Building a superpotential for a Cornell potential with a Gaussian contact term for bottom–charm mesons, one function at a time

In the continuum in three dimensions, H = −0.4∇² + V(r), in GeV and GeV⁻¹, for a reduced mass of 1.25, with V(r) = −0.5/r + 0.18r − 0.6e^(−r²). Bound the lowest level E with ℓ = 0 and with ℓ = 1 by factorizing H. Errors are relative to the kinetic energy.

Bounds are rounded outwards (lower ones down, upper ones up). Errors come from the printed numbers, unless stated otherwise.

For ℓ = 0 and any φ(r), let A = d/dr − 1/r + φ. On reduced radial functions H = 0.4A†A + L, where L = V + 0.4(φ′ + 2φ/r − φ²), so E ≥ inf L (Barta), as A†A ≥ 0. If the solution of Au = 0 has a finite norm and energy, it gives the upper bound ⟨L⟩. Maximizing inf L is a convex problem. Of 32 candidate terms, each step adds the one that does best and can be rounded and proved in interval arithmetic, with near ties going to the shorter formula. A few of the others, picked by rank, are compared with it, using unrounded and uncertified optima. The tables give each step's bounds, L at a few radii, and the time to round and prove the lower bound. Errors are measured from the middle of the node count's interval.

1. Alone, √(2 + r) leaves an error of 17%. Using a constant instead would make it 1.8 times as large, and using 1/(5 + r) instead would make it 2.7 times as large. With φ = 0.65√(2 + r), L = −0.5/r − 0.338 + 0.011r + 0.52√(2 + r)/r + 0.13/√(2 + r) − 0.6e^(−r²) ≥ −0.113, tightest at r ≈ 0.69. Here u = r exp(−13(2 + r)^(3/2)/30).
2. Adding r e^(−0.25r²) removes 81% of the error. That gain would be 99% as large with r e^(−0.5r), 7.3% with a constant and under 1% with 1/r. With φ = 0.47√(2 + r) + 0.408r e^(−0.25r²), L = −0.5/r − 0.17672 + 0.09164r + 0.376√(2 + r)/r + 0.094/√(2 + r) − 0.153408r√(2 + r)e^(−0.25r²) + 0.4896e^(−0.25r²) − 0.0816r²e^(−0.25r²) − 0.0665856r²e^(−0.5r²) − 0.6e^(−r²) ≥ −0.04, tightest at r ≈ 0.60 and 1.7. Here u = r exp(0.816e^(−0.25r²) − 47(2 + r)^(3/2)/150).
3. Adding r e^(−5r) removes 43% of the error. That gain would be 98% as large with r/√(1 + r²), 25% with e^(−r) and under 1% with 1/r. With φ = 0.54√(2 + r) + 0.271r e^(−0.25r²) − 1.2r e^(−5r), φ′ = 0.27/√(2 + r) + 0.1355(2 − r²)e^(−0.25r²) + (6r − 1.2)e^(−5r) and L ≥ −0.0325, tightest at r ≈ 0.21, 0.87 and 1.8.

A validated node count gives −0.022554 < E < −0.022553, with a kinetic energy near 0.539.
step | lower | error | upper | error | L(0.2) | L(0.59) | L(1.1) | L(1.9) | L(3) | time
1 | −0.113 | 17% | −0.0209 | 0.31% | 0.532 | −0.103 | −0.053 | 0.010 | −0.026 | 20 ms
2 | −0.04 | 3.2% | −0.0200 | 0.47% | 0.051 | −0.040 | −0.029 | −0.037 | 0.113 | 40 ms
3 | −0.0325 | 1.8% | −0.02192 | 0.12% | −0.0321 | −0.0229 | −0.0294 | −0.0312 | 0.0575 | 70 ms

Refitting without one term multiplies the final unrounded error by ∞ (√(2 + r)), 3.9 (r e^(−0.25r²)) and 1.9 (r e^(−5r)). At step 2 the dual optimum (uncertified), the lowest-energy distribution that these terms can't rule out, puts probabilities 0.455 and 0.545 at r ≈ 0.580 and 1.73. Its ⟨r⟩ ≈ 1.21 and ⟨V⟩ ≈ −0.544 compare with the true 1.22 and −0.562.

For ℓ = 1, L = V + 0.4(φ′ + 4φ/r − φ²).

1. Alone, √(2 + r) leaves an error of 3.5%. Using a constant instead would make it 4.0 times as large, and using 1/(10 + r) instead would make it 6.2 times as large. With φ = 0.462√(2 + r), L = −0.5/r − 0.1707552 + 0.0946224r + 0.7392√(2 + r)/r + 0.0924/√(2 + r) − 0.6e^(−r²) ≥ 0.535, tightest at r ≈ 1.1 and 2.6. Here u = r² exp(−0.308(2 + r)^(3/2)).
2. Adding r e^(−0.5r) removes 22% of the error. That gain would be 72% as large with r/(4 + r²). With φ = 0.53√(2 + r) − 0.163r e^(−0.5r), L = −0.5/r − 0.22472 + 0.06764r + 0.848√(2 + r)/r + 0.106/√(2 + r) + 0.069112r√(2 + r)e^(−0.5r) − 0.326e^(−0.5r) + 0.0326r e^(−0.5r) − 0.0106276r²e^(−r) − 0.6e^(−r²) ≥ 0.538, tightest at r ≈ 1.1 and 3.1. Here u = r² exp(−53(2 + r)^(3/2)/150 − 0.652e^(−0.5r) − 0.326r e^(−0.5r)).
3. Adding r/(4 + r²) removes 36% of the error. That gain would be 98% as large with r e^(−4r²). With φ = 0.51√(2 + r) − 0.8r e^(−0.5r) + 2.02r/(4 + r²), φ′ = 0.255/√(2 + r) + 0.4(r − 2)e^(−0.5r) − 2.02(2 + r)(r − 2)/(4 + r²)² and L ≥ 0.5419, tightest at r ≈ 2.7 and 6.1.

A validated node count gives 0.548797 < E < 0.548798, with a kinetic energy near 0.393.
step | lower | error | upper | error | L(0.6) | L(1.5) | L(2.3) | L(3.4) | L(5) | time
1 | 0.535 | 3.5% | 0.54965 | 0.22% | 0.678 | 0.546 | 0.537 | 0.549 | 0.628 | 20 ms
2 | 0.538 | 2.7% | 0.54915 | 0.090% | 0.729 | 0.550 | 0.545 | 0.540 | 0.562 | 40 ms
3 | 0.5419 | 1.8% | 0.54898 | 0.046% | 0.6722 | 0.5524 | 0.5439 | 0.5457 | 0.5460 | 60 ms

At step 3 the dual optimum (uncertified), the lowest-energy distribution that these terms can't rule out, puts probabilities 0.228, 0.736 and 0.036 at r ≈ 1.06, 2.66 and 6.21. Its ⟨r⟩ ≈ 2.42 and ⟨V⟩ ≈ 0.143 compare with the true 2.42 and 0.156.

These factorizations alone put the excitation energy between 0.563 and 0.582.